Testing the largest local energy for a quadratic-plus-quartic potential in three dimensions

(a) A particle in three dimensions has H = −∇² + V with V = 4r⁴ − 9r² (ħ²/2m = 1). E₀ is its lowest energy. The ground state has no node, so work among radial states. Here ∇²ψ = ψ″ + 2ψ′/r, with weight r². Let φ > 0 have −φ′/φ = W, where W = 2r². Prove or refute the claim E₀ ≤ sup Hφ/φ.
(b) A particle in three dimensions has H = −∇² + V with V = 4r⁴ − 9r² (ħ²/2m = 1). E₀ is its lowest energy with angular momentum ℓ = 2. Writing ψ = r²Yf(r), with Y a spherical harmonic, makes f a radial function in 7 dimensions, with ∇²f = f″ + 6f′/r and weight r⁶. Let φ > 0 stand for f and have −φ′/φ = W, where W = 2r² + 3r/2. Prove or refute the claim E₀ ≤ sup Hφ/φ.

Bounds are rounded outwards (lower ones down, upper ones up). Gaps and percentages come from the rounded numbers as printed.

(a) The local energy is U = Hφ/φ = V + div W − W², where div W = W′ + 2W/r. Here
  div W = 8r and W² = 4r⁴
  U = 8r − 9r²
  16/9 − U = 9r² − 8r + 16/9 = 9(r − 4/9)² ≥ 0
so sup U ≤ 16/9 < 1.78. As φ = e^(−2r³/3) decays, its energy is an average of U, and the claim is true.

The other half of Barta's inequality, E₀ ≥ inf U, holds for any other W too, and needs no decay. With W = kr² + br + a/r, U = (4 − k²)r⁴ − 2bkr³ − (b² + 9)r² + (4k − 2ak)r + 3b − 2ab + (a − a²)/r², and inf U is largest near a = 0.0245, b = −0.952 and k = 2.00. For W = 2r² − r + 1/(30r),
  div W = 8r − 3 + 1/(30r²) and W² = 4r⁴ − 4r³ + r² + 2r/15 − 1/15 + 1/(900r²)
  U = 4r³ − 10r² + 118r/15 − 44/15 + 29/(900r²)
  r²(U + 21/20) = 4r⁵ − 10r⁴ + 118r³/15 − 113r²/60 + 29/900 = (r − 1/4)²[(r − 21/20)²(4r + 4/45) + (14/45)(r − 39/40)²] + (1/32)(r − 7/15)² + 31/38400 ≥ 0
so E₀ ≥ −21/20 = −1.05.

Upper bound. Take ψ = (1 + 3r²)χ with χ = e^(−3r²/2), so that ψ′/χ = 3r − 9r³. Averaging over the normalized χ², ⟨rⁿ⁺²⟩/⟨rⁿ⟩ = (n + 3)/6, so ⟨r²⟩ = 1/2, ⟨r⁴⟩ = 5/12, ⟨r⁶⟩ = 35/72 and ⟨r⁸⟩ = 35/48. Then
  norm = ⟨9r⁴ + 6r² + 1⟩ = 15/4 + 3 + 1 = 31/4
  kinetic = ⟨81r⁶ − 54r⁴ + 9r²⟩ = 315/8 − 45/2 + 9/2 = 171/8
  potential = ⟨36r⁸ − 57r⁶ − 50r⁴ − 9r²⟩ = 105/4 − 665/24 − 125/6 − 9/2 = −643/24
and E₀ ≤ (171/8 − 643/24)/(31/4) = −65/93 < −0.69.

So −1.05 ≤ E₀ ≤ −0.69, a gap of 8.5% of the zero-point energy (4.25). Numerically (uncertified) E₀ ≈ −0.810. On the same scale the lower bound misses it by 5.6%, and the upper bounds 1.78 and −0.69 by 61% and 2.8%.

(b) The local energy is U = Hφ/φ = V + div W − W², where div W = W′ + 6W/r. Here
  div W = 16r + 21/2 and W² = 4r⁴ + 6r³ + 9r²/4
  U = −6r³ − 45r²/4 + 16r + 21/2
  15 − U = 6r³ + 45r²/4 − 16r + 9/2 = (r − 1/2)²(6r + 17) + (1/4)(r − 1)² ≥ 0
so sup U ≤ 15. As φ = e^(−2r³/3 − 3r²/4) decays, its energy is an average of U, and the claim is true.

With W = kr² + br + a/r, U = (4 − k²)r⁴ − 2bkr³ − (b² + 9)r² + (8k − 2ak)r + 7b − 2ab + (5a − a²)/r², and inf U is largest near a = 0.221, b = −0.444 and k = 1.97. For W = 79r²/40 − 9r/20 + 9/(40r),
  div W = 79r/5 − 63/20 + 9/(8r²) and W² = 6241r⁴/1600 − 711r³/400 + 81r²/400 + 711r/800 − 81/400 + 81/(1600r²)
  U = 159r⁴/1600 + 711r³/400 − 3681r²/400 + 11929r/800 − 1179/400 + 1719/(1600r²)
  r²(U − 91/16) = 159r⁶/1600 + 711r⁵/400 − 3681r⁴/400 + 11929r³/800 − 1727r²/200 + 1719/1600 = (r − 3/2)²[r(r − 5/6)²(159r/1600 + 1793/800) + (26801/57600)(r − 1)² + 13r/1200 + 703/57600] + 109r⁴/57600 + 7r³/6400 ≥ 0
so E₀ ≥ 91/16 > 5.687.

Upper bound. Take f = χ = r e^(−3r²/2), so that f′/χ = 1/r − 3r. Averaging over the normalized χ², ⟨rⁿ⁺²⟩/⟨rⁿ⟩ = (n + 9)/6, so ⟨1/r²⟩ = 6/7, ⟨r²⟩ = 3/2 and ⟨r⁴⟩ = 11/4. Then
  kinetic = ⟨9r² − 6 + 1/r²⟩ = 27/2 − 6 + 6/7 = 117/14
  potential = ⟨4r⁴ − 9r²⟩ = 11 − 27/2 = −5/2
and E₀ ≤ 117/14 − 5/2 = 41/7 < 5.858.

So 5.687 ≤ E₀ ≤ 5.858, a gap of 1.6% of the height above the bottom of the well (10.8). Numerically (uncertified) E₀ ≈ 5.7349. On the same scale the lower bound misses it by 0.44%, and the upper bounds 15.000 and 5.858 by 86% and 1.1%.